Bounds on the spin states of a ligand-centred triangle of ions of spin 1, 1/2 and 1/2

The cluster has six orbitals and eight electrons, with model parameters in eV:
- ion A: orbitals d₁ and d₂ at ε = −3.4; U = 5, J = 0.8
- ions B and C: orbital d₁ at ε = 0; U = 5
- ligand L: orbitals x and y at ε = −8; U = 4, J = 0.8
Each atom has Σ εᵢnᵢ + U Σ nᵢ↑nᵢ↓, plus Kanamori's (U − 5J/2)nᵢnⱼ − 2J Sᵢ·Sⱼ + J(c†ᵢ↑c†ᵢ↓cⱼ↓cⱼ↑ + h.c.) for each pair of its orbitals. The hopping −t Σσ (c†ᵢσ cⱼσ + h.c.) has t = 1.5 for A(d₁)–L(x); t = −0.75 for B(d₁)–L(x) and C(d₁)–L(x); t = 1.3 for B(d₁)–L(y); t = −1.3 for C(d₁)–L(y).

E(S) is this finite model's lowest energy with total spin S, measured from −20.2 eV, the rounded minimum without hopping. Which spin is lowest, and how much of the Hilbert space does a proof need?

Bounds are rounded outwards (lower ones down, upper ones up, after a tiny safety margin that can shift even round values). Unless stated otherwise, differences and percentages come from the printed numbers.

Write n(s) for an atom with n electrons and spin s. The atomic multiplets used below are
- A: 1(1/2) at −3.4; 2(1) at −4.2; 2(0) at −2.6; 3(1/2) at 0.8
- B and C: 0(0) at 0; 1(1/2) at 0; 2(0) at 5
- L: 2(1) at −14.4; 2(0) at −12.8 and −11.2; 3(1/2) at −16; 4(0) at −16

Sort the states of spin S into classes by the multiplet on each atom, merging classes that differ by a symmetry of the bond pattern. If a state's parts have lengths xₖ, then ⟨H⟩ ≥ Σ fₖxₖ² − 2Σ τₖₗxₖxₗ, where fₖ is class k's atomic energy and τₖₗ, for l < k, is the norm of the hopping between two classes. So this comparison matrix's lowest eigenvalue bounds E(S) from below. H also conserves the parity of the electron count in each of {A(d₁), B(d₁), C(d₁), L(x), L(y)} and A(d₂), so each parity sector can have its own matrix, and E(S) is at least the least of their bounds. Numerically a lowest state lies in (odd, odd) for S = 0, 1 and 2. There the matrix has 17 classes for S = 0, 18 classes for S = 1 and five classes for S = 2, of which the table lists the main ones.

class | A B C L | f | τ to earlier rows, S = 0 | τ to earlier rows, S = 1 | τ to earlier rows, S = 2 | x² at the bound, S = 1 | true weight
1 | 2(1) 1(1/2) 1(1/2) 4(0) | 0 | – | – | – | 0.556 | 0.790
2 | 2(0) 1(1/2) 1(1/2) 4(0) | 1.6 | – | – | no such state | 0.042 | <10⁻⁵
3 | 2(1) 2(0) 0(0) 4(0) | 5 | no such state | – | no such state | 0.022 | 0.006
4 | 2(1) 2(0) 1(1/2) 3(1/2) | 5 | 2.12 to 1 | 2.12 to 1, 2.12 to 3 | 2.12 to 1 | 0.183 | 0.129
5 | 3(1/2) 1(1/2) 0(0) 4(0) | 5 | – | – | no such state | 0.016 | 0.002
6 | 3(1/2) 1(1/2) 1(1/2) 3(1/2) | 5 | 1.50 to 1, 1.50 to 2, 2.37 to 5 | 1.50 to 1, 1.50 to 2, 2.37 to 5 | 1.50 to 1 | 0.106 | 0.060
7 | 1(1/2) 2(0) 1(1/2) 4(0) | 5.8 | 1.84 to 4 | 1.84 to 4 | no such state | 0.016 | 0.0007
8 | 2(0) 2(0) 1(1/2) 3(1/2) | 6.6 | 2.12 to 2, 1.06 to 7 | 2.12 to 2, 1.06 to 7 | no such state | 0.011 | 0.00005
9 | 3(1/2) 2(0) 0(0) 3(1/2) | 10 | 1.50 to 5 | 1.50 to 3, 1.50 to 5 | no such state | 0.005 | 0.0007
10 | 2(1) 2(0) 2(0) 2(1) | 11.6 | 2.12 to 4 | 2.12 to 4 | 2.12 to 4 | 0.006 | <10⁻⁵
11 | 3(1/2) 2(0) 1(1/2) 2(1) | 11.6 | 0.750 to 4, 1.68 to 6, 1.30 to 8, 1.84 to 9 | 1.50 to 4, 1.84 to 6, 1.30 to 8, 1.84 to 9 | 1.50 to 4, 1.84 to 6 | 0.013 | 0.005
12 | 2(1) 2(0) 2(0) 2(0) | 13.2 | no such state | 2.12 to 4 | no such state | 0.004 | 0.003
13 | 3(1/2) 2(0) 1(1/2) 2(0) | 13.2 | 1.30 to 4, 1.84 to 6, 0.750 to 8, 1.06 to 9 | 1.30 to 4, 1.84 to 6, 0.750 to 8, 1.06 to 9 | no such state | 0.008 | 0.002
14 | 3(1/2) 2(0) 1(1/2) 2(0) | 14.8 | 1.30 to 4, 1.68 to 6, 0.750 to 8, 1.06 to 9 | 1.30 to 4, 1.68 to 6, 0.750 to 8, 1.06 to 9 | no such state | 0.006 | 0.0004
the rest | … | … | … | … | … | 0.006 | 0.0009

With their entries unrounded, the whole matrices' lowest eigenvalues are at least −1.6014, −1.8727 and −1.2128. Next, keep all states below a cut in f. Alone they give an upper bound. Keeping their coupling to the rest, whose own block is replaced by floors from its comparison matrix, gives a lower bound. For S = 1 the cuts keep 2, 4, 35, 47 and 94 of 105 states. The last row is a verified diagonalization, and the others took 0.5 s in all.

method | E(0) | E(1) | E(2)
classes by charge alone | ≥ −1.9971 | ≥ −2.0060 | ≥ −1.2214
classes by multiplet | ≥ −1.8078 | ≥ −2.0463 | ≥ −1.2214
classes by multiplet and parity | ≥ −1.6014 | ≥ −1.8727 | ≥ −1.2128
cut at 1 eV | [−1.602, 0.001] | [−1.873, 0.001] | [−1.213, 0.001]
cut at 3 eV | [−1.602, 0.001] | [−1.873, 0.001] | [−1.213, 0.001]
cut at 6 eV | [−1.543, −1.134] | [−1.422, −1.136] | [−1.1926, −1.1062]
cut at 10 eV | [−1.331, −1.135] | [−1.327, −1.136] | [−1.1926, −1.1062]
cut at 16 eV | [−1.2620, −1.2583] | [−1.2656, −1.2619] | [−1.1926, −1.1925]
all states | [−1.26179, −1.26178] | [−1.26551, −1.26550] | [−1.19252, −1.19251]

For S = 1 the multiplet bound in the sector shown misses the last row's upper end by 0.6072 eV, or 48% of |E(1)|, which measures the gain from hopping. Making the true state's couplings between classes all negative accounts for 0.2% of the unrounded slack; that part is interference around loops of classes. Finer classes needn't help: for S = 1, splitting the charge classes by multiplet lowers the bound. The ground state is a triplet, and the singlet is 3.71 to 3.73 meV higher. Given its upper bound, the rows down to the cut at 16 eV already exclude the other spins shown.

With every hopping scaled, the bound by multiplet and parity and a numerical eigenvector give these brackets.

factor | E(0) | E(1) | E(2) | width/|E(1)|
0.25 | [−0.0855, −0.0839] | [−0.0869, −0.0840] | [−0.08378, −0.08364] | 3.5%
0.5 | [−0.355, −0.330] | [−0.377, −0.331] | [−0.3276, −0.3257] | 14%
1.5 | [−3.839, −2.676] | [−4.521, −2.696] | [−2.471, −2.404] | 68%
2 | [−6.863, −4.519] | [−7.705, −4.519] | [−3.954, −3.821] | 71%